The order of the low levels of BeH₂⁴⁺ (isosceles triangle with apex angle 120°, R = 1.25 bohr)

Two electrons move in the continuum around fixed nuclei: Be and H(2) are each a distance R from H(1), at an angle of 120°, where R = 1.25. In atomic units Ĥ = h₁ + h₂ + 1/r₁₂, with h = −∇²/2 − 4/r_Be − 1/r_H(1) − 1/r_H(2). Energies omit the nuclear repulsion, 1/1.25 + 4/1.25 + 4/2.165 ≈ 5.848. The point group is Cs, with Be at (0.55, 0, 0), H(1) at (−0.63, −0.41, 0) and H(2) at (−1.57, 0.41, 0). Levels are numbered 1¹A′, 2¹A′, … in each sector. How much of their order can be proved?

Bounds are rounded outwards (lower ones down, upper ones up). Gaps come from the printed numbers.

The states of h below −1.37 are counted by the eigenvalues above 1 of its Birman–Schwinger kernel. Expanding that in 1518 Sturmians, with a bound on the rest, shows that eigenvalue number 15 is at most 0.971, so there are only 14: 10×a′ + 4×a″. Gaussian orbitals |i⟩ approximate those, and 11×a′ + 4×a″ more allow for correlation. Bounds on their residuals prove h ≥ Σ eᵢ|i⟩⟨i| − 1.37(1 − P), where P projects on all 29. These are the main ones used below, with their radius about the centre of charge, their mean inverse distance from each kind of centre (which shows where they sit) and their e:

orbital | √⟨r²⟩ | ⟨1/r_Be⟩ | ⟨1/r_H(1)⟩ | ⟨1/r_H(2)⟩ | e
1a′ | 0.690 | 4.00 | 0.81 | 0.47 | −9.275
2a′ | 1.10 | 0.98 | 1.52 | 0.81 | −3.993
3a′ | 1.32 | 1.02 | 0.75 | 0.54 | −3.167
1a″ | 1.31 | 1.05 | 0.72 | 0.47 | −3.123
4a′ | 1.7 | 1.06 | 0.52 | 0.36 | −2.848
5a′ | 1.8 | 0.72 | 0.75 | 1.18 | −2.452

Without repulsion a configuration has its bare energy, the sum of its e. A state with an electron outside P is only known to lie above −9.275 − 1.37 = −10.645, a ceiling on every bound from these orbitals. Bazley's projection restores part of the repulsion: by Cauchy–Schwarz, 1/r₁₂ is at least the operator that is (Q r₁₂ Q)⁻¹ on a set Q of configurations and 0 elsewhere, so that replacement lowers every level. Here Q holds all 841 products, and the true Ĥ in the same space gives upper bounds (12 s). Each gap is relative to the level's distance below the one-electron ion at −9.269.

level | leading configuration (uncertified) | its bare energy | lower | upper | gap
1¹A′ | (1a′)² 98% | −9.275 − 9.275 = −18.550 | −16.367 | −16.191 | 2.5%
1³A′ | 1a′ 2a′ 97% | −9.275 − 3.993 = −13.268 | −12.480 | −12.465 | 0.47%
2¹A′ | 1a′ 2a′ 94% | −9.275 − 3.993 = −13.268 | −12.394 | −12.361 | 1.1%
2³A′ | 1a′ 3a′ 93% | −9.275 − 3.167 = −12.442 | −11.602 | −11.586 | 0.69%
3¹A′ | 1a′ 3a′ 89% | −9.275 − 3.167 = −12.442 | −11.539 | −11.512 | 1.2%
1³A″ | 1a′ 1a″ 95% | −9.275 − 3.123 = −12.398 | −11.530 | −11.512 | 0.80%
1¹A″ | 1a′ 1a″ 92% | −9.275 − 3.123 = −12.398 | −11.460 | −11.429 | 1.4%
3³A′ | 1a′ 4a′ 95% | −9.275 − 2.848 = −12.123 | −11.333 | −11.318 | 0.73%
4¹A′ | 1a′ 4a′ 91% | −9.275 − 2.848 = −12.123 | −11.240 | −11.207 | 1.7%
4³A′ | 1a′ 5a′ 92% | −9.275 − 2.452 = −11.727 | −11.126 | −11.093 | 1.8%
5¹A′ | 1a′ 5a′ 89% | −9.275 − 2.452 = −11.727 | −11.066 | −11.009 | 3.3%

The same calculation puts every other level at −10.730 or above, so exactly 6·1 + 5·3 = 21 states lie lower, counting each level's spin and spatial degeneracy. The proved order is 1¹A′ < 1³A′ < 2¹A′ < 2³A′ < {3¹A′, 1³A″} < 1¹A″ < 3³A′ < 4¹A′ < 4³A′ < 5¹A′, with overlapping enclosures in braces.

Separate Temple–Lehmann bounds with correlated Gaussians, listed only where they beat Bazley's and at least halve the gap, narrow 1¹A′ to [−16.2005698, −16.2005430], 1³A′ to [−12.466737, −12.466332] and 1³A″ to [−11.515757, −11.515091].

Where one configuration makes up at least half of both a triplet and a singlet of the same symmetry, the best of these enclosures test Hund's rule. The means are those of the pure configuration in each spin:

configuration | levels | ⟨r₁₂⟩ | ⟨1/r₁₂⟩ | singlet − triplet | lower level
1a′ 2a′ | 1³A′, 2¹A′ | 1.40, 1.34 | 0.839, 0.988 | [0.072332, 0.105737] | triplet
1a′ 3a′ | 2³A′, 3¹A′ | 1.31, 1.25 | 0.919, 1.06 | [0.047, 0.090] | triplet
1a′ 1a″ | 1³A″, 1¹A″ | 1.28, 1.20 | 0.942, 1.09 | [0.055091, 0.086757] | triplet
1a′ 4a′ | 3³A′, 4¹A′ | 1.41, 1.37 | 0.849, 1.02 | [0.078, 0.126] | triplet
1a′ 5a′ | 4³A′, 5¹A′ | 2.04, 2.02 | 0.623, 0.711 | [0.027, 0.117] | triplet